Lowest level of a quantum-well structure with 100 meV barriers

In this cross-section the outer rectangles reach to infinity. The inner columns are 8, 4 and 5 nm wide, and the inner rows, from the top, 6, 4 and 3 nm high.

  1    2    3    4    5
  6   [7]   8    9   10
 11  [12] [13]  14   15
 16  [17] [18] [19]  20
 21   22  [23]  24   25

Brackets mark the well material, with V = 0 and effective mass m = 0.35. Elsewhere V = 100 meV and m = 0.4. Bound the lowest level E of −∇·c∇ + V in the plane, where c = (38.1/m) meV·nm², and its binding energy below the continuum of the quantum wells. Where is the coarse lower bound's slack?

Bounds, including those on the binding energy, are rounded outwards (lower ones down, upper ones up). Gaps and binding energies come from the printed bounds.

In meV and nm, c = 108.9 in the well and 95.25 outside. Motion along any one column or row costs at least that line's one-dimensional lowest level ε.

line | well widths | ε ≥
column 1, 6, 11, 16, 21 | no well | 100
column 2, 7, 12, 17, 22 | 13 nm | 4.6
column 3, 8, 13, 18, 23 | unbounded | 0
column 4, 9, 14, 19, 24 | 3 nm | 37.4
column 5, 10, 15, 20, 25 | no well | 100
row 1, 2, 3, 4, 5 | no well | 100
row 6, 7, 8, 9, 10 | 8 nm | 10.2
row 11, 12, 13, 14, 15 | 12 nm | 5.2
row 16, 17, 18, 19, 20 | 17 nm | 2.9
row 21, 22, 23, 24, 25 | 4 nm | 26.9

The outermost lines put the continuum's edge between 26.9420 and 26.9421. With ε as the potential along the other axis, and the smaller c throughout, the adiabatic bound is E ≥ 7.4 by columns and 9.7 by rows. Hard walls around an 8×13 nm rectangle give E ≤ 108.9×233π²/10816 ≤ 23.2, already a bound state.

Hersch's method gives each shared border its own number p, and adds p∫ψ² over that border to the energy on one side and −p∫ψ² on the other, which changes nothing in total. Each rectangle then separates into intervals with these Robin coefficients at their ends (c∂ψ/∂n + pψ = 0), and E is at least the lowest rectangle's level. The table gives each interval's two coefficients and its ground state, with rounded constants and coordinates measured within the rectangle, and adds up the exact levels, each rounded down.

rectangle | x ends: ground state | y ends: ground state | level ≥
1 | (open, −62): exp(0.651x) | (−67, open): exp(−0.703y) | 100 − 40.4 − 47.2 = 12.4
2 | (62, 88): sin(0.300(8−x) + 0.31) | (−96, open): exp(−1.01y) | 100 + 8.5 − 96.8 = 11.7
3 | (−88, 82): cosh(0.924(4−x) + 1.7) | (−24, open): exp(−0.252y) | 100 − 81.4 − 6.1 = 12.5
4 | (−82, 7): cosh(0.861(5−x) + 0.086) | (−40, open): exp(−0.420y) | 100 − 70.7 − 16.8 = 12.5
5 | (−7, open): exp(−0.0735x) | (−91, open): exp(−0.955y) | 100 − 0.6 − 87.0 = 12.4
6 | (open, −93): exp(0.976x) | (−2, 67): sin(0.198(6−y) + 0.27) | 100 − 90.9 + 3.7 = 12.8
7 | (93, 69): sin(0.296x + 0.33) | (−10, 96): sin(0.138(6−y) + 0.16) | 9.5 + 2.0 = 11.5
8 | (−69, 60): cosh(0.725(4−x) + 1.3) | (−60, 24): cosh(0.630(6−y) + 0.42) | 100 − 50.1 − 37.9 = 12.0
9 | (−60, 91): sinh(0.629(5−x) + 0.79) | (−69, 40): cosh(0.724(6−y) + 0.66) | 100 − 37.8 − 50.0 = 12.2
10 | (−91, open): exp(−0.955x) | (−17, 91): sinh(0.128(6−y) + 0.14) | 100 − 87.0 − 1.6 = 11.4
11 | (open, −93): exp(0.976x) | (17, 2): cos(0.205y − 0.72) | 100 − 90.9 + 3.9 = 13.0
12 | (93, 16): sin(0.233x + 0.27) | (14, 10): cos(0.226y − 0.52) | 5.9 + 5.5 = 11.4
13 | (−16, 80): sin(0.147(4−x) + 0.20) | (3, 60): sin(0.294(4−y) + 0.49) | 2.3 + 9.3 = 11.6
14 | (−80, 36): cosh(0.840(5−x) + 0.48) | (−44, 69): sinh(0.457(4−y) + 0.74) | 100 − 67.3 − 19.9 = 12.8
15 | (−36, open): exp(−0.378x) | (−84, 17): cosh(0.883(4−y) + 0.20) | 100 − 13.7 − 74.3 = 12.0
16 | (open, −94): exp(0.987x) | (88, −17): sin(0.217y + 0.23) | 100 − 92.8 + 4.5 = 11.7
17 | (94, 4): sin(0.193x + 0.22) | (83, −14): sin(0.261y + 0.33) | 4.0 + 7.4 = 11.4
18 | (−4, 41): sin(0.219(4−x) + 0.53) | (29, −3): cos(0.241y − 0.84) | 5.2 + 6.3 = 11.5
19 | (−41, 109): sinh(0.368(5−x) + 0.39) | (54, 44): cos(0.492y − 0.79) | −14.8 + 26.3 = 11.5
20 | (−109, open): exp(−1.14x) | (82, 84): cos(0.630y − 0.94) | 100 − 124.8 + 37.7 = 12.9
21 | (open, −26): exp(0.273x) | (open, −88): exp(0.924y) | 100 − 7.1 − 81.4 = 11.5
22 | (26, −38): cosh(0.399x + 0.84) | (open, −83): exp(0.871y) | 100 − 15.2 − 72.4 = 12.4
23 | (38, 74): sin(0.425(4−x) + 0.56) | (open, −29): exp(0.266y) | 19.6 − 7.8 = 11.8
24 | (−74, 40): cosh(0.777(5−x) + 0.60) | (open, −54): exp(0.567y) | 100 − 57.6 − 30.7 = 11.7
25 | (−40, open): exp(−0.420x) | (open, −82): exp(0.861y) | 100 − 16.8 − 70.6 = 12.6

Hence E ≥ 11.4, set by rectangles 10, 12 and 17. Subdividing tightens this. Each row below uses the optimal p on its grid for the lower bound, and Rayleigh–Ritz with piecewise biquadratic functions for the upper one. Those end in exponential tails.

parts per inner side | per open side | numbers p | lower | upper | gap/binding | time
1 | 1 | 40 | 11.58 | 12.49 | 6.1% | 8 ms
2 | 2 | 180 | 11.83 | 12.08 | 1.7% | 20 ms
4 | 4 | 760 | 11.961 | 12.027 | 0.44% | 80 ms
8 | 8 | 3120 | 12.003 | 12.021 | 0.12% | 0.5 s
16 | 17 | 13284 | 12.0153 | 12.0196 | 0.029% | 2.8 s

It binds by 14.9224 to 14.9268 meV (the table divides by the first), where the adiabatic bound allows 17.3 and the certificate 15.6.

With undivided rectangles, the best p makes all 25 levels equal, and their Lagrange multipliers act as probabilities. On the best trial state the 25 inequalities have a total slack of 12.0196 − 11.58 ≈ 0.44. The shares, uncertified, are:

rectangle | multiplier | trial probability | slack
12 | 39.7% | 41.5% | 21.7%
7 | 24.5% | 24.9% | 13.2%
17 | 13.5% | 14.3% | 7.6%
13 | 9.4% | 8.6% | 11.3%
18 | 7.3% | 6.1% | 6.9%
23 | 2.5% | 1.5% | 4.6%
8 | 0.6% | 0.8% | 15.6%
22 | 0.6% | 0.7% | 13.0%
19 | 0.9% | 0.5% | 1.3%
14 | 0.2% | 0.2% | 2.9%
24 | 0.1% | 0.1% | 1.1%
the other 14 together | 0.7% | 0.8% | 0.8%